Density-matrix bounds for boron trichloride (BCl₃) as its B–Cl bonds stretch, (8e, 8o)

The model geometry is planar D3h, with these bond lengths in Å: each B–Cl 1.74. From there B–Cl1, B–Cl2 and B–Cl3 are set to r = 1.5, 1.74, 2.1, 2.5, 3 and 3.5 Å, the pieces moving rigidly. At each point H is the Coulomb Hamiltonian of 8 electrons in the 8 natural orbitals of a ¹A₁ CASSCF/def2-SVP solution, with 24 inner orbitals (11 a₁, 2 a₂, 3 b₁, 8 b₂) kept full. This finite model is defined by its integrals in double precision, and its lower bounds say nothing about the continuum.

Orbitals at 1.74 Å (C2v labels; main atomic weights; outer means beyond the valence shells):
1 (b₁): Cl1 3pπ
2 (a₁): σ(B–Cl2, B–Cl3); Cl2/Cl3 3p 67%, B 2s 22%
3 (b₂): σ(B–Cl2, B–Cl3); Cl2/Cl3 3p 71%, B 2p 27%
4 (a₁): σ(B–Cl1); Cl1 3p 71%, B 2p 15%
5 (a₁): σ*(B–Cl1); B 2s 27%, Cl1 3p 21%, non-valence 32%
6 (b₁): partly outer
7 (a₁): σ*(B–Cl2, B–Cl3); Cl2/Cl3 3p 26%, B 2p 25%, B 2s 19%, non-valence 21%
8 (b₂): σ*(B–Cl2, B–Cl3); B 2p 43%, Cl2/Cl3 3p 25%, non-valence 22%

E(r) is H's lowest singlet eigenvalue, in millihartree (mEh) from −1402.857 hartree. The correlation energy will mean its depth below the restricted Hartree–Fock solution of H that is reached from Φ, the closed-shell determinant of these orbitals with most weight in that state. How do the lower bounds hold up along this path, and do MP2 or coupled cluster fall below them?

Energy bounds are rounded outwards (lower ones down, upper ones up), and MP2, CCSD and CCSD(T) energies towards E. The bounds' gaps, and the percentages that follow, come from the printed numbers.

⟨H⟩ is linear in the one- and two-electron density matrices (the moments), so its minimum under conditions that every state obeys is a lower bound, here certified in interval arithmetic. The minimizing moments are called the optimum. With annihilators a, occupations n = a†a and their total N, ⟨B†B⟩ ≥ 0 for any linear combination B of monomials aa (D), a†a† (Q) or a†a (G). For aaa (T1) or a†aa (T2), the three-electron terms cancel in ⟨B†B + BB†⟩ ≥ 0. The moments are spin-invariant, and obey the sum rules ⟨X(N − 8)⟩ = ⟨XS_z⟩ = 0 for X = 1 or a†a.

Full CI gives the trial state Ψ (¹A₁), which is numerically exact, so the gaps below are the lower bounds' own slack.
r | natural occupations | weight of Φ | correlation energy | E ≤
1.5 Å | 1.99 1.99 1.98 1.98 0.02 0.02 0.01 0.01 | 0.97 | 50.7 | 109.625
1.74 Å | 1.99 1.98 1.98 1.98 0.02 0.02 0.02 0.01 | 0.97 | 58.9 | −59.261
2.1 Å | 1.99 1.96 1.95 1.95 0.06 0.04 0.04 0.02 | 0.93 | 83.2 | 44.279
2.5 Å | 1.98 1.90 1.85 1.84 0.23 0.09 0.08 0.03 | 0.80 | 128 | 217.745
3 Å | 1.99 1.88 1.55 1.49 0.68 0.18 0.18 0.06 | 0.51 | 210 | 328.81
3.5 Å | 1.99 1.88 1.29 1.22 0.90 0.35 0.30 0.06 | 0.33 | 277 | 363.50

Lower bounds, with each gap as a share of the correlation energy:
r | DQ | DQG | DQG+T1 | DQG+T1+T2
1.5 Å | −83.8 (382%) | 107.33 (4.5%) | 109.137 (0.96%) | 109.582 (0.085%)
1.74 Å | −294 (399%) | −62.93 (6.2%) | −60.090 (1.4%) | −59.334 (0.12%)
2.1 Å | −319 (437%) | 36.61 (9.2%) | 41.69 (3.1%) | 44.014 (0.32%)
2.5 Å | −619 (654%) | 196.5 (17%) | 208.15 (7.5%) | 216.046 (1.3%)
3 Å | −835 (554%) | 297.5 (15%) | 308.2 (9.8%) | 324.38 (2.1%)
3.5 Å | −928 (466%) | 338.6 (9.0%) | 345.70 (6.4%) | 359.74 (1.4%)
mean seconds | 0.05 | 0.09 | 0.2 | 1.4

Next is the DQG optimum, uncertified. An eigenvalue is the least value of a condition's mean square over B with coefficients of norm 1 (– if above −10⁻⁵). At 3 Å and 3.5 Å another singlet is so close that the optimum may resemble a mixture of states.
r | DQG gap | largest difference from Ψ's occupations | T1 eigenvalue | T2 eigenvalue | gap closed by T1
1.5 Å | 2.295 | 0.0015 | −0.0037 | −0.0057 | 79%
1.74 Å | 3.669 | 0.0030 | −0.0045 | −0.0072 | 77%
2.1 Å | 7.669 | 0.0062 | −0.0092 | −0.013 | 66%
2.5 Å | 21.245 | 0.034 | −0.027 | −0.040 | 55%
3 Å | 31.31 | 0.087 | −0.046 | −0.063 | 34%
3.5 Å | 24.9 | 0.18 | −0.056 | −0.094 | 29%

At 1.74 Å, Ψ has the leading weights |22220000⟩ 0.965, |12211100⟩ 0.0066, |21120011⟩ 0.0056 (digits are occupations of that point's natural orbitals, in order). The DQG optimum violates T2, for example on orbitals 1 [Cl1 3pπ], 4 [σ(B–Cl1)], 5 [σ*(B–Cl1)] and 6 [partly outer]. Take B₁ = a†₆↓a₆↑a₄↑ and B₂ = a†₅↓a₆↑a₁↑ (braces are anticommutators).
rounded mean of | Ψ | DQG
{B₁†, B₁} = n₄↑n₆↑(1−n₆↓) + (1−n₄↑)(1−n₆↑)n₆↓ = n₆↓ + n₄↑n₆↑ − n₄↑n₆↓ − n₆↑n₆↓ | 0.0032 | 0.0020
{B₂†, B₂} = n₁↑(1−n₅↓)n₆↑ + (1−n₁↑)n₅↓(1−n₆↑) | 0.0027 | 0.0003
{B₁†, B₂} = −[n₆↑ + (1−n₆↑)]a†₄↑a†₅↓a₆↓a₁↑ = −a†₄↑a†₅↓a₆↓a₁↑ | 0.0027 | 0.0039
In the last column the cross term's size exceeds the Cauchy–Schwarz limit √(0.0020×0.0003) = 0.0008. For B = B₁ − B₂, ⟨B†B + BB†⟩ = 0.0020 + 0.0003 − 2×0.0039 = −0.0055, against 0.0005 in Ψ. Alone, this 2×2 block gives E ≥ −62.25, closing 19% of the gap.

That optimum also violates T1, for example on orbitals 1 [Cl1 3pπ], 4 [σ(B–Cl1)], 5 [σ*(B–Cl1)] and 6 [partly outer]. Take B₁ = a₅↑a₄↓a₁↑ and B₂ = a₆↑a₁↓a₁↑.
rounded mean of | Ψ | DQG
{B₁†, B₁} = n₁↑n₄↓n₅↑ + (1−n₁↑)(1−n₄↓)(1−n₅↑) = 1 − n₁↑ − n₄↓ − n₅↑ + n₁↑n₄↓ + n₁↑n₅↑ + n₄↓n₅↑ | 0.0047 | 0.0039
{B₂†, B₂} = n₁↑n₁↓n₆↑ + (1−n₁↑)(1−n₁↓)(1−n₆↑) | 0.0028 | 0.0005
{B₁†, B₂} = [n₁↑ + (1−n₁↑)]a†₄↓a†₅↑a₆↑a₁↓ = a†₄↓a†₅↑a₆↑a₁↓ | −0.0027 | −0.0039
In the last column the cross term's size exceeds the Cauchy–Schwarz limit √(0.0039×0.0005) = 0.0014. For B = B₁ + B₂, ⟨B†B + BB†⟩ = 0.0039 + 0.0005 − 2×0.0039 = −0.0034, against 0.0021 in Ψ. Alone, this 2×2 block gives E ≥ −62.52, closing 11% of the gap.

At 3 Å, where the DQG gap is largest in mEh, Ψ has the leading weights |22220000⟩ 0.513, |22202000⟩ 0.118, |22022000⟩ 0.081. The DQG optimum violates T2, for example on orbitals 2 [B 2s] and 5 [σ*(B–Cl)]. For B = a†₂↓a₅↑a₂↑, {B†, B} = n₂↑(1−n₂↓)n₅↑ + (1−n₂↑)n₂↓(1−n₅↑) = n₂↓ − n₂↑n₂↓ + n₂↑n₅↑ − n₂↓n₅↑ has the mean 0.006 in Ψ, but −0.014 in that optimum. Alone, this inequality gives E ≥ 297.9, closing 1.3% of the gap.

That optimum also violates T1, for example on orbitals 2 [B 2s], 3 [σ(B–Cl1)], 5 [σ*(B–Cl)] and 6 [σ*(B–Cl1)]. Take B₁ = a₅↑a₃↑a₂↓ and B₂ = a₆↑a₃↑a₂↓.
rounded mean of | Ψ | DQG
{B₁†, B₁} = n₂↓n₃↑n₅↑ + (1−n₂↓)(1−n₃↑)(1−n₅↑) = 1 − n₂↓ − n₃↑ − n₅↑ + n₂↓n₃↑ + n₂↓n₅↑ + n₃↑n₅↑ | 0.175 | 0.218
{B₂†, B₂} = n₂↓n₃↑n₆↑ + (1−n₂↓)(1−n₃↑)(1−n₆↑) | 0.025 | −0.004
{B₁†, B₂} = [n₂↓n₃↑ − (1−n₂↓)(1−n₃↑)]a†₅↑a₆↑ = −(1 − n₂↓ − n₃↑)a†₅↑a₆↑ | 0.042 | 0.049
The last column's −0.004 for B₂ is already impossible, and the cross term makes it worse. For B = B₁ − 3B₂, ⟨B†B + BB†⟩ = 0.218 − 9×0.004 − 6×0.049 = −0.112, against 0.148 in Ψ. Alone, this 2×2 block gains next to nothing.

At 3.5 Å, Ψ has the leading weights |22220000⟩ 0.326, |22202000⟩ 0.120, |22111010⟩ 0.104. The DQG optimum violates T1, for example on orbitals 2 [B 2s], 7 [on B] and 8 [B 2pπ]. Take B₁ = a₈↑a₇↑a₂↓ and B₂ = a₈↑a₇↓a₂↑.
rounded mean of | Ψ | DQG
{B₁†, B₁} = n₂↓n₇↑n₈↑ + (1−n₂↓)(1−n₇↑)(1−n₈↑) = 1 − n₂↓ − n₇↑ − n₈↑ + n₂↓n₇↑ + n₂↓n₈↑ + n₇↑n₈↑ | 0.011 | −0.004
{B₂†, B₂} = n₂↑n₇↓n₈↑ + (1−n₂↑)(1−n₇↓)(1−n₈↑) | 0.011 | −0.005
{B₁†, B₂} = [n₈↑ + (1−n₈↑)]a†₂↓a†₇↑a₇↓a₂↑ = a†₂↓a†₇↑a₇↓a₂↑ | 0.000 | 0.016
The last column's −0.005 for B₂ is already impossible, and the cross term makes it worse. For B = B₁ − B₂, ⟨B†B + BB†⟩ = −0.004 − 0.005 − 2×0.016 = −0.041, against 0.022 in Ψ. Alone, this 2×2 block, the better of two tried, gives E ≥ 338.9, closing 1.2% of the gap.

MP2, CCSD (iterated from the CISD amplitudes) and CCSD(T) are floating-point values for the same H, on the restricted Hartree–Fock solution that Φ relaxes to. A – means that the method was not run, the reference being too poor, or did not converge.
r | HOMO–LUMO gap (hartree) | MP2 | CCSD | CCSD(T)
1.5 Å | 1.06 | 119.6 | 109.700 | 109.684
1.74 Å | 0.87 | −47.1 | −59.05 | −59.177
2.1 Å | 0.56 | 65.5 | 45.47 | 44.51
2.5 Å | 0.35 | 266.7 | 223.2 | 219.36
3 Å | 0.18 | 420.1 | 349.9 | 333.7
3.5 Å | 0.12 | 443.5 | – | –
All the values shown lie above the upper bounds, and so above E.

One point's lower bound and another's upper bound enclose E(3.5 Å) − E(1.74 Å), which the trial energies put at 422.761.
conditions | at least | at most | width over that
DQG | 338.6 − (−59.261) = 397.861 | 363.50 − (−62.93) = 426.43 | 6.8%
DQG+T1 | 345.70 − (−59.261) = 404.961 | 363.50 − (−60.090) = 423.59 | 4.4%
DQG+T1+T2 | 359.74 − (−59.261) = 419.001 | 363.50 − (−59.334) = 422.834 | 0.91%
DQG proves that 1.74 Å is the lowest of these points in this orbital space, whereas DQ cannot rule out 1.5 Å, 2.1 Å, 2.5 Å, 3 Å or 3.5 Å.